Building Bazley's bound for ¹A₁, ³E and ³A₁ in H₅³⁺ (square pyramid, R = 2 bohr)

Two electrons move in the continuum around fixed nuclei: H(1) is the apex of a square pyramid with every edge R, and H(2), H(3), H(4) and H(5) go round its base, where R = 2. In atomic units Ĥ = h₁ + h₂ + 1/r₁₂, with h = −∇²/2 − 1/r_H(1) − 1/r_H(2) − 1/r_H(3) − 1/r_H(4) − 1/r_H(5). Energies omit the nuclear repulsion, 8·1/2 + 2·1/2.828 ≈ 4.707. The point group is C4v, with H(1) at (0, 0, 1.13) and H(2) at (1.41, 0, −0.28) and the others placed by symmetry. In each of the sectors ¹A₁ (totally symmetric), ³E (transforming like x) and ³A₁, the levels are E₀ ≤ E₁ ≤ …, with each multiplet counted once. Which configurations carry the lower bound on E₀?

Bounds are rounded outwards (lower ones down, upper ones up). Gaps and percentages come from the printed numbers.

The states of h below −0.57 are counted by the eigenvalues above 1 of its Birman–Schwinger kernel. Expanding that in 1425 Sturmians, with a bound on the rest, shows that eigenvalue number 30 is at most 0.96, so there are only 29: 9×a₁ + 7×e + 3×b₁ + 3×b₂. Gaussian orbitals |i⟩ approximate those, and 2×a₁ + b₁ + e + b₂ more, marked °, allow for correlation. Bounds on their residuals prove h ≥ Σ eᵢ|i⟩⟨i| − 0.57(1 − P), where P projects on all 35. These are the main ones used below, with their radius about the centre of charge, their mean inverse distance from each kind of centre (which shows where they sit) and their e:

orbital | √⟨r²⟩ | ⟨1/r_H(1)⟩ | ⟨1/r_H(2)⟩ | e
1a₁ | 1.40 | 0.82 | 0.67 | −2.8119
1e | 1.82 | 0.52 | 0.67 | −2.1204
2a₁ | 1.81 | 1.00 | 0.53 | −1.9694
1b₁ | 2.17 | 0.44 | 0.65 | −1.5646
3a₁ | 2.7 | 0.48 | 0.43 | −1.3823
1b₂ | 2.7 | 0.40 | 0.44 | −1.2501
4a₁ | 2.7 | 0.46 | 0.42 | −1.2466
2e | 2.7 | 0.48 | 0.41 | −1.2105
3e | 3.7 | 0.31 | 0.35 | −1.0368
5a₁ | 3.8 | 0.43 | 0.31 | −0.9930
6a₁ | 4.8 | 0.30 | 0.28 | −0.7985
10a₁° | 3.6 | 0.53 | 0.50 | −0.4409

Without repulsion a configuration has its bare energy, the sum of its e. A state with an electron outside P is only known to lie above −2.8119 − 0.57 = −3.3819, a ceiling on every bound from these orbitals. Bazley's projection restores part of the repulsion: by Cauchy–Schwarz, 1/r₁₂ is at least the operator that is (Q r₁₂ Q)⁻¹ on a set Q of configurations and 0 elsewhere, so that replacement lowers every level. A bound is set either by an eigenvalue of the matrix inside Q or by something left outside. Q starts from the lowest configuration. Each later step adds the lowest one outside if that holds the bound down, and otherwise the one that gains most at that step. The first few give a certificate: with their bare energies D on a diagonal and a rounded matrix M ≥ Q r₁₂ Q, completing squares in D + M⁻¹ − x leaves as many negative ones as there are eigenvalues below x. That is done with the exact M⁻¹ and shown rounded, without terms under 0.0005, and rounding M and x can leave it a little below the table's row for the same configurations. The conclusions use each table's last row, and not these short certificates.

¹A₁ has 11·12/2 (a₁⊗a₁) + 8·9/2 (e⊗e) + 4·5/2 (b₁⊗b₁) + 4·5/2 (b₂⊗b₂) = 122 configurations. From above, 128 correlated Gaussians give −4.9917, which leaves 0.6321 to recover from bare (1a₁)².

added to Q | its bare energy | bound set by | E₀ ≥ | recovered
(1a₁)² | −2.8119 − 2.8119 = −5.6238 | Q's matrix | −5.0745 | 86.9%
(1e)² | −2.1204 − 2.1204 = −4.2408 | Q's matrix | −5.0564 | 89.8%
1a₁ 3a₁ | −2.8119 − 1.3823 = −4.1942 | Q's matrix | −5.0434 | 91.8%
(2a₁)² | −1.9694 − 1.9694 = −3.9388 | Q's matrix | −5.0358 | 93.0%
1a₁ 6a₁ | −2.8119 − 0.7985 = −3.6104 | Q's matrix | −5.0331 | 93.5%
1a₁ 10a₁° | −2.8119 − 0.4409 = −3.2528 | Q's matrix | −5.0291 | 94.1%
1e 3e | −2.1204 − 1.0368 = −3.1572 | Q's matrix | −5.0272 | 94.4%
all 122 |  | Q's matrix | −5.0124 | 96.7%

For the first three, with x = −5.045:

rows of M | rows of M⁻¹, to four decimals | diagonal of D + M⁻¹ − x
1.821  −0.452  −0.446 | 0.5945  0.1031  0.0807 | 0.0157
−0.452  2.291  0.404 | 0.1031  0.4659  −0.0513 | 1.2701
−0.446  0.404  2.771 | 0.0807  −0.0513  0.3813 | 1.2321

The quadratic form is about 1.270(v₂ + 0.081v₁ − 0.040v₃)² + 1.230(v₃ + 0.069v₁)² + 0.0015v₁². Outside Q nothing is below 1a₁ 2a₁ at −4.7813, so E₀ ≥ −5.045, against the table's −5.0434.

³E has 11·8 (a₁⊗e) + 8·4 (e⊗b₁) + 8·4 (e⊗b₂) = 152 configurations. From above, 128 correlated Gaussians give −4.4875, which leaves 0.4448 to recover from bare 1a₁ 1e.

added to Q | its bare energy | bound set by | E₀ ≥ | recovered
1a₁ 1e | −2.8119 − 2.1204 = −4.9323 | Q's matrix | −4.5248 | 91.6%
1e 3a₁ | −2.1204 − 1.3823 = −3.5027 | Q's matrix | −4.5157 | 93.7%
1a₁ 3e | −2.8119 − 1.0368 = −3.8487 | Q's matrix | −4.5123 | 94.4%
1e 1b₁ | −2.1204 − 1.5646 = −3.6850 | Q's matrix | −4.5095 | 95.1%
1e 1b₂ | −2.1204 − 1.2501 = −3.3705 | Q's matrix | −4.5077 | 95.5%
1e 6a₁ | −2.1204 − 0.7985 = −2.9189 | Q's matrix | −4.5061 | 95.8%
1e 10a₁° | −2.1204 − 0.4409 = −2.5613 | Q's matrix | −4.5039 | 96.3%
all 152 |  | Q's matrix | −4.4966 | 98.0%

For the first three, with x = −4.516:

rows of M | rows of M⁻¹, to four decimals | diagonal of D + M⁻¹ − x
2.47  −0.47  −0.35 | 0.4209  0.0585  0.0349 | 0.0046
−0.47  3.21  0.29 | 0.0585  0.3218  −0.0195 | 1.3351
−0.35  0.29  3.74 | 0.0349  −0.0195  0.2722 | 0.9395

The quadratic form is about 1.335(v₂ + 0.044v₁ − 0.015v₃)² + 0.939(v₃ + 0.038v₁)² + 0.0007v₁². Outside Q nothing is below 1e 2a₁ at −4.0898, so E₀ ≥ −4.516, against the table's −4.5123.

³A₁ has 11·10/2 (a₁⊗a₁) + 8·7/2 (e⊗e) + 4·3/2 (b₁⊗b₁) + 4·3/2 (b₂⊗b₂) = 95 configurations. From above, 128 correlated Gaussians give −4.3203, which leaves 0.4610 to recover from bare 1a₁ 2a₁.

added to Q | its bare energy | bound set by | E₀ ≥ | recovered
1a₁ 2a₁ | −2.8119 − 1.9694 = −4.7813 | Q's matrix | −4.3601 | 91.4%
2a₁ 4a₁ | −1.9694 − 1.2466 = −3.2160 | Q's matrix | −4.3549 | 92.5%
1e 2e | −2.1204 − 1.2105 = −3.3309 | Q's matrix | −4.3503 | 93.5%
2a₁ 3a₁ | −1.9694 − 1.3823 = −3.3517 | Q's matrix | −4.3465 | 94.3%
1a₁ 5a₁ | −2.8119 − 0.9930 = −3.8049 | Q's matrix | −4.3430 | 95.1%
2a₁ 6a₁ | −1.9694 − 0.7985 = −2.7679 | Q's matrix | −4.3416 | 95.4%
2a₁ 10a₁° | −1.9694 − 0.4409 = −2.4103 | Q's matrix | −4.3395 | 95.8%
all 95 |  | Q's matrix | −4.3309 | 97.7%

For the first three, with x = −4.352:

rows of M | rows of M⁻¹, to four decimals | diagonal of D + M⁻¹ − x
2.38  −0.35  −0.31 | 0.4327  0.0461  0.0442 | 0.0034
−0.35  3.42  −0.14 | 0.0461  0.2978  0.0176 | 1.4338
−0.31  −0.14  3.18 | 0.0442  0.0176  0.3196 | 1.3407

The quadratic form is about 1.434(v₂ + 0.032v₁ + 0.012v₃)² + 1.340(v₃ + 0.033v₁)² + 0.0005v₁². Outside Q nothing is below 1a₁ 3a₁ at −4.1942, so E₀ ≥ −4.352, against the table's −4.3503.

Taking out of the full Q every configuration with an orbital of one symmetry lowers the bounds by:

orbitals | ¹A₁ | ³E | ³A₁
a₁ | 0.6114 (to bare (1a₁)²) | 0.4357 (to bare 1a₁ 1e) | 0.4504 (to bare 1a₁ 2a₁)
e | 0.0232 | 0.4357 (to bare 1a₁ 1e) | 0.0071
b₁ | 0.0014 | 0.0041 | 0.0001
b₂ | 0.0008 | 0.0030 | 0.0001

The full bounds took 49 s. In the vector that attains each (uncertified), the slack comes from the projected repulsion and from replacing h by e. Those two parts reach from the unrounded bound up to that vector's own true energy, and so need not add up to the gap to the Gaussians' upper bound. That gap is also given relative to the ionization energy (the ion's ground energy, from a separate trial function, less this level's upper bound: −2.811 + 4.991 = 2.180 for ¹A₁, −2.811 + 4.487 = 1.676 for ³E, −2.811 + 4.320 = 1.509 for ³A₁).

sector | leading weights | true − projected repulsion | ⟨h₁ + h₂⟩ − bare | gap
¹A₁ | (1a₁)² 0.974, (1e)² 0.010, 1a₁ 3a₁ 0.0083 | 0.5997 − 0.5730 = 0.0267 | 0.0011 | 0.0207 (0.95%)
³E | 1a₁ 1e 0.991, 1e 3a₁ 0.0028, 1a₁ 3e 0.0021 | 0.4342 − 0.4242 = 0.0100 | 0.0009 | 0.0091 (0.54%)
³A₁ | 1a₁ 2a₁ 0.990, 1a₁ 5a₁ 0.0033, 2a₁ 3a₁ 0.0014 | 0.4496 − 0.4380 = 0.0116 | 0.0012 | 0.0106 (0.70%)